Ground-state bootstrap of a ring of quartic oscillators with one diagonal

On the whole of ℝ⁴, with ħ = 1, H = ½(p_x² + p_y² + p_z² + p_w²) + V and
  V = 0.1(x⁴ + y⁴ + z⁴ + w⁴) + [(x − w)⁴ + (x − y)⁴ + (y − z)⁴ + (z − w)⁴] + xz − 0.1(x + y + z + w).
Bound the ground energy E₀ on both sides.

Bounds, including derived ones, are rounded outwards (lower ones down, upper ones up). Widths, growth factors and percentages come from the printed numbers, and keep two significant digits.

Expanded, V = 2.1x⁴ − 4x³y − 4x³w + 6x²y² + 6x²w² − 4xy³ − 4xw³ + 2.1y⁴ − 4y³z + 6y²z² − 4yz³ + 2.1z⁴ − 4z³w + 6z²w² − 4zw³ + 2.1w⁴ + xz − 0.1x − 0.1y − 0.1z − 0.1w. The ground state is invariant under (y, w) → (w, y) and (x, z) → (z, x). The partial derivatives of V are
  V_x = 8.4x³ − 12x²y − 12x²w + 12xy² + 12xw² − 4y³ − 4w³ + z − 0.1
  V_y = −4x³ + 12x²y − 12xy² + 8.4y³ − 12y²z + 12yz² − 4z³ − 0.1
  V_z = −4y³ + 12y²z − 12yz² + 8.4z³ − 12z²w + 12zw² − 4w³ + x − 0.1
  V_w = −4x³ + 12x²w − 12xw² − 4z³ + 12z²w − 12zw² + 8.4w³ − 0.1
Stationarity, ⟨[H, O]⟩ = 0, gives
  O = xp_x: ⟨p_x²⟩ = 8.4⟨x⁴⟩ − 12⟨x³y⟩ − 12⟨x³w⟩ + 12⟨x²y²⟩ + 12⟨x²w²⟩ − 4⟨xy³⟩ − 4⟨xw³⟩ + ⟨xz⟩ − 0.1⟨x⟩
  O = yp_y: ⟨p_y²⟩ = −4⟨x³y⟩ + 12⟨x²y²⟩ − 12⟨xy³⟩ + 8.4⟨y⁴⟩ − 12⟨y³z⟩ + 12⟨y²z²⟩ − 4⟨yz³⟩ − 0.1⟨y⟩
  O = p_x: 8.4⟨x³⟩ − 12⟨x²y⟩ − 12⟨x²w⟩ + 12⟨xy²⟩ + 12⟨xw²⟩ − 4⟨y³⟩ − 4⟨w³⟩ + ⟨z⟩ − 0.1 = 0
  O = p_y: −4⟨x³⟩ + 12⟨x²y⟩ − 12⟨xy²⟩ + 8.4⟨y³⟩ − 12⟨y²z⟩ + 12⟨yz²⟩ − 4⟨z³⟩ − 0.1 = 0
  O = xp_y − yp_x: −4⟨x⁴⟩ + 3.6⟨x³y⟩ + 12⟨x²yw⟩ − 3.6⟨xy³⟩ − 12⟨xy²z⟩ + 12⟨xyz²⟩ − 12⟨xyw²⟩ − 4⟨xz³⟩ + 4⟨y⁴⟩ + 4⟨yw³⟩ − ⟨yz⟩ − 0.1⟨x⟩ + 0.1⟨y⟩ = 0
  O = xp_w − wp_x: −4⟨x⁴⟩ + 3.6⟨x³w⟩ + 12⟨x²yw⟩ − 12⟨xy²w⟩ − 4⟨xz³⟩ + 12⟨xz²w⟩ − 12⟨xzw²⟩ − 3.6⟨xw³⟩ + 4⟨y³w⟩ + 4⟨w⁴⟩ − ⟨zw⟩ − 0.1⟨x⟩ + 0.1⟨w⟩ = 0
So E₀ = ⟨ε⟩, with ε = 6.3x⁴ − 12x³y − 12x³w + 18x²y² + 18x²w² − 12xy³ − 12xw³ + 6.3y⁴ − 12y³z + 18y²z² − 12yz³ + 6.3z⁴ − 12z³w + 18z²w² − 12zw³ + 6.3w⁴ + 2xz − 0.15x − 0.15y − 0.15z − 0.15w.

Every state has ⟨O†O⟩ ≥ 0, and the ground state also has ⟨O†[H, O]⟩ ≥ 0, as O cannot lower its energy. For O = ∂_x + W, with a polynomial W, these are ⟨P⟩ ≥ 0 and ⟨N⟩ ≥ 0, where
  P = xV_x + W² − W_x, N = ½V_xx − 2WV_x + 0.5|∇W|², and likewise in the other variables.

From below:
  O = ∂_x − 0.1 + 1.8x − 0.5y + 0.1z − 0.5w: P₁ = 8.4x⁴ − 12x³y − 12x³w + 12x²y² + 12x²w² − 4xy³ − 4xw³ + 3.24x² − 1.8xy + 1.36xz − 1.8xw + 0.25y² − 0.1yz + 0.5yw + 0.01z² − 0.1zw + 0.25w² − 0.46x + 0.1y − 0.02z + 0.1w − 1.79
  O = ∂_y − 0.1 − 0.5x + 1.8y − 0.5z − 0.1w + 0.1y²: P₂ = −4x³y + 12x²y² − 12xy³ + 8.41y⁴ − 12y³z + 12y²z² − 4yz³ − 0.1xy² + 0.36y³ − 0.1y²z − 0.02y²w + 0.25x² − 1.8xy + 0.5xz + 0.1xw + 3.22y² − 1.8yz − 0.36yw + 0.25z² + 0.1zw + 0.01w² + 0.1x − 0.66y + 0.1z + 0.02w − 1.79
  O = ∂_z − 0.1 + 0.1x − 0.5y + 1.8z − 0.5w: P₃ = −4y³z + 12y²z² − 12yz³ + 8.4z⁴ − 12z³w + 12z²w² − 4zw³ + 0.01x² − 0.1xy + 1.36xz − 0.1xw + 0.25y² − 1.8yz + 0.5yw + 3.24z² − 1.8zw + 0.25w² − 0.02x + 0.1y − 0.46z + 0.1w − 1.79
  O = ∂_w − 0.1 − 0.5x − 0.1y − 0.5z + 1.8w + 0.1w²: P₄ = −4x³w + 12x²w² − 12xw³ − 4z³w + 12z²w² − 12zw³ + 8.41w⁴ − 0.1xw² − 0.02yw² − 0.1zw² + 0.36w³ + 0.25x² + 0.1xy + 0.5xz − 1.8xw + 0.01y² + 0.1yz − 0.36yw + 0.25z² − 1.8zw + 3.22w² + 0.1x + 0.02y + 0.1z − 0.66w − 1.79
  ε − 0.5P₁ − 0.5P₂ − 0.5P₃ − 0.5P₄ = 2.1x⁴ − 4x³y − 4x³w + 6x²y² + 6x²w² − 4xy³ − 4xw³ + 2.095y⁴ − 4y³z + 6y²z² − 4yz³ + 2.1z⁴ − 4z³w + 6z²w² − 4zw³ + 2.095w⁴ + 0.05xy² + 0.05xw² − 0.18y³ + 0.05y²z + 0.01y²w + 0.01yw² + 0.05zw² − 0.18w³ − 1.875x² + 1.8xy + 0.14xz + 1.8xw − 1.865y² + 1.8yz − 0.14yw − 1.875z² + 1.8zw − 1.865w² − 0.01x + 0.07y − 0.01z + 0.07w + 3.58
This is 2.47 plus a sum of squares, whose exact Gram matrix has size 13.
Hence E₀ ≥ 2.47.

From above:
  O = ∂_x + 3.9x − 0.2y − 0.1z − 0.2w: N₅ = −65.52x⁴ + 96.96x³y + 1.68x³z + 96.96x³w − 98.4x²y² − 2.4x²yz − 9.6x²yw − 2.4x²zw − 98.4x²w² + 36xy³ + 2.4xy²z + 4.8xy²w + 4.8xyw² + 2.4xzw² + 36xw³ − 1.6y⁴ − 0.8y³z − 1.6y³w − 1.6yw³ − 0.8zw³ − 1.6w⁴ + 12.6x² − 12xy − 7.8xz − 12xw + 6y² + 0.4yz + 0.2z² + 0.4zw + 6w² + 0.78x − 0.04y − 0.02z − 0.04w + 7.65
  O = ∂_y − 0.2x + 3.9y − 0.2z − 0.2w: N₆ = −1.6x⁴ + 36x³y − 1.6x³z − 1.6x³w − 98.4x²y² + 4.8x²yz + 4.8x²yw + 96.96xy³ − 9.6xy²z − 4.8xy²w + 4.8xyz² − 1.6xz³ − 65.52y⁴ + 96.96y³z + 3.36y³w − 98.4y²z² − 4.8y²zw + 36yz³ + 4.8yz²w − 1.6z⁴ − 1.6z³w + 6x² − 12xy + 12.6y² − 12yz + 6z² − 0.04x + 0.78y − 0.04z − 0.04w + 7.665
  O = ∂_z − 0.1x − 0.2y + 3.9z − 0.2w: N₇ = −0.8xy³ + 2.4xy²z − 2.4xyz² + 1.68xz³ − 2.4xz²w + 2.4xzw² − 0.8xw³ − 1.6y⁴ + 36y³z − 1.6y³w − 98.4y²z² + 4.8y²zw + 96.96yz³ − 9.6yz²w + 4.8yzw² − 1.6yw³ − 65.52z⁴ + 96.96z³w − 98.4z²w² + 36zw³ − 1.6w⁴ + 0.2x² + 0.4xy − 7.8xz + 0.4xw + 6y² − 12yz + 12.6z² − 12zw + 6w² − 0.02x − 0.04y + 0.78z − 0.04w + 7.65
  O = ∂_w − 0.2x − 0.2y − 0.2z + 3.9w: N₈ = −1.6x⁴ − 1.6x³y − 1.6x³z + 36x³w + 4.8x²yw + 4.8x²zw − 98.4x²w² − 4.8xyw² − 1.6xz³ + 4.8xz²w − 9.6xzw² + 96.96xw³ − 1.6yz³ + 4.8yz²w − 4.8yzw² + 3.36yw³ − 1.6z⁴ + 36z³w − 98.4z²w² + 96.96zw³ − 65.52w⁴ + 6x² − 12xw + 6z² − 12zw + 12.6w² − 0.04x − 0.04y − 0.04z + 0.78w + 7.665
  −ε − 0.13N₅ − 0.13N₆ − 0.13N₇ − 0.13N₈ − 0.07V_x − 0.07V_y − 0.07V_z − 0.07V_w = 2.6336x⁴ − 5.0768x³y + 0.1976x³z − 5.0768x³w + 7.584x²y² − 0.312x²yz − 0.312x²zw + 7.584x²w² − 5.1808xy³ + 0.624xy²z − 0.312xyz² + 0.1976xz³ − 0.312xz²w + 0.624xzw² − 5.1808xw³ + 2.6336y⁴ − 5.1808y³z − 0.0208y³w + 7.584y²z² − 5.0768yz³ − 0.0208yw³ + 2.6336z⁴ − 5.0768z³w + 7.584z²w² − 5.1808zw³ + 2.6336w⁴ − 0.028x³ − 0.028y³ − 0.028z³ − 0.028w³ − 3.224x² + 3.068xy + 0.028xz + 3.068xw − 3.198y² + 3.068yz − 3.224z² + 3.068zw − 3.198w² − 0.0084x + 0.0642y − 0.0084z + 0.0642w − 3.9539
This is −6.2 plus a sum of squares, whose exact Gram matrix has size 15.
Hence E₀ ≤ 6.2.

Give weight 1 to x, y, z and w and weight 2 to each momentum. Both conditions, for all O up to a total weight, and stationarity, for products of two such O, form a semidefinite program in the moments. Its least and greatest ⟨H⟩ bound E₀, and its duals are checked exactly. The width between the bounds is relative to the zero-point energy, E₀ − min V ≈ 3.90.

constraints | free moments | lower | upper | width | seconds
⟨V⟩ with position moments only | 29 | −0.0978 | none | — | 0.03
weight 2, without ⟨O†[H, O]⟩ ≥ 0 | 26 | 2.75 | none | — | 0.05
weight 2 (19 operators) | 40 | 2.75 | 5.41 | 0.68 | 0.09
weight 3 (55 operators) | 140 | 3.7939 | 3.899 | 0.027 | 1
weight 4 (140 operators) | 332 | 3.802191 | 3.8037 | 3.9×10⁻⁴ | 44

Trial states give E₀ ≤ 4.31 (Hartree product) and E₀ ≤ 3.802260 (15 oscillator states a variable). The bootstrap's upper bound passes the first at weight 3.

With constraints left out at weight 3, each bound's distance from the opposite end of the best interval, [3.802191, 3.802260], grows by the factor in brackets:

restriction | lower | upper
no O above weight 2 mixes three variables | 3.7923 (×1.2) | 3.901 (×1.0)
⟨O†O⟩ only without momenta | 1.31 (×300) | 5.10 (×13)
⟨O†O⟩ only to weight 2 | 2.75 (×130) | 5.41 (×17)
no O of weight 3 acts on x or z | 3.04 (×91) | 5.08 (×13)
no O of weight 3 acts on y or w | 3.05 (×90) | 5.15 (×14)

The same constraints bound other means. The further columns are uncertified.

mean of | certified at weight 3 | a loose optimum at weight 2, without ⟨O†[H, O]⟩ ≥ 0 | Hartree product state
x | [0.1182, 0.1234] | 0.11 | 0.14
y | [0.120, 0.139] | 0.12 | 0.15
x² | [0.2723, 0.2823] | 0.33 | 0.19
y² | [0.281, 0.294] | 0.34 | 0.20
xy | [0.1200, 0.1237] | 0.11 | 0.020
yw | [0.097, 0.111] | 0.089 | 0.022
x⁴ | [0.219, 0.237] | 0.23 | 0.11
p_x² | [1.261, 1.303] | 0.92 | 1.45

O = x − z − 0.03xy − 0.03xw + 0.03yz + 0.03zw − 0.06x³ + 0.06x²y + 0.06x²w − 0.06yz² + 0.06z³ − 0.06z²w has zero mean, ⟨O[H, O]⟩ ≤ 0.9503 and ⟨O²⟩ ≥ 0.3591, so E₁ − E₀ ≤ 2.647 (diagonalization gives 0.900). The variance of x is at least 0.257, so the dipole sum rule makes its polarizability at least 4 × 0.257² ≥ 0.264. A Gaussian with variances 0.17, 0.17, 0.17 and 0.17, centred at (0.14, 0.15, 0.14, 0.15), gives E₀ ≤ 4.335, above the best upper bound by 14% of the zero-point energy.